Two-mode Dicke model of 4 qubits

N = 4 qubits with Pauli matrices X, Y, Z couple to two untruncated modes through q = a + a†, q′ = b + b† and y = ΣXᵢ/√N. In units of a's quantum,
H = a†a + 4b†b + 0.75ΣZᵢ + 0.25qy + 0.4q′y.
Enclose the ground energy E over all spin sectors, and ⟨q²⟩.

Bounds and percentage ranges are rounded outwards (lower ends down, upper ends up), and product states' energies are rounded up. Gaps and percentage errors come from the printed numbers.

With |A|² = A†A, a†a = |a − a†|²/4 + q²/4 − 1/2, so the commuting coordinates x = (q, q′, y) have the potential xᵀKx/4, with K = [1, 0, 0.5; 0, 4, 0.8; 0.5, 0.8, 0]. The qubits' splitting is Δ = 1.5. If their total spin were an oscillator (Holstein–Primakoff), the squared frequencies would be the eigenvalues of diag(1, 4, 1.5)(K + diag(0, 0, 1.5)), so z³ − 19.25z² + 50.035z − 26.16 = 0 and z ≈ 0.709, 2.27, 16.3. The unrounded roots estimate E as (Σ√z − 6.5)/2 − 3 ≈ −3.05911. A product state with ⟨X⟩ = 0, and each mode in its best Gaussian state, gives E ≤ −3.00000. Ritz's method on 16605 permutation-symmetric states about it gives E ≤ −3.05782, a gain of C ≈ 0.0578.

From below, subtract |A|²/4 for one operator A on each mode and each qubit, as if the ground state were a Gaussian in x.
For a: A = (a − a†) + 0.966q − 0.009q′ + 0.21y. Its commutator leaves (0.966 − 1)/2 = −0.017.
For b: A = 2(b − b†) − 0.018q + 1.991q′ + 0.295y. Its commutator leaves (3.982 − 4)/2 = −0.009.
For a qubit: A = −icY + 1.245(X − y/√4) + (0.253q + 0.178q′ + 1.189y)/√4. Its own X has the weight 1.245 + (1.189 − 1.245)/4 = 1.231, so c = 1.5/1.231 ≈ 1.21852 makes the commutator supply 0.75Z. In the sum over the group, Σ(X − y/√N)² = N − y² and its cross terms cancel, so the group costs 4(c² + 1.245²)/4 ≤ 3.03482.
Let W's rows be the linear forms in x that end each A. What is left of K is
K + diag(0, 0, 1.245²) − WᵀW = [0.002511, −0.000502, 0.001633; −0.000502, 0.004154, 0.002903; 0.001633, 0.002903, 0.005179].
That is positive semidefinite, with the nonzero pivots 0.0025, 0.0041, 0.0015, so E ≥ −0.017 − 0.009 − 3.03482 = −3.06082.

With more digits, and with parts of W left out:
restriction | lower bound | gap/C | time
no x in the modes' A (adiabatic) | −5.501 | 42 | 10 ms
W diagonal | −3.746 | 12 | 10 ms
no q or q′ in the qubits' A | −3.109 | 0.89 | 10 ms
no y in the modes' A | −3.154 | 1.7 | 10 ms
no restriction | −3.05811 | 0.0050 | 10 ms
The oscillator estimate is too low by 1.7% to 2.3% of C.

Re-optimized squares give H + 0.01q² ≥ −3.04737 and H − 0.01q² ≥ −3.0691. Subtracting E ≤ −3.05782 and dividing shows 1.045 ≤ ⟨q²⟩ ≤ 1.128 in the ground state, where a's vacuum has 1.

With one thing changed, and C taken afresh in each row:
change | product state's ⟨X⟩ | its energy | oscillator estimate | E | gap/C
mode–qubit couplings × 0.25 | 0 | −3.0000000 | −3.0033976 | [−3.0033950, −3.0033940] | 2.9e-4
× 0.5 | 0 | −3.000000 | −3.013801 | [−3.013753, −3.013739] | 0.0010
× 0.75 | 0 | −3.000000 | −3.031902 | [−3.031629, −3.031557] | 0.0023
× 1.5 | 0 | −3.0000 | −3.1551 | [−3.1461, −3.1434] | 0.019
× 2 | 0.404 | −3.011 | unstable | [−3.326, −3.303] | 0.079
each N × 4 | 0 | −12.000000 | −12.059110 | [−12.058851, −12.058771] | 0.0014
each N × 20 | 0 | −60.000000 | −60.059110 | [−60.059059, −60.059041] | 3.0e-4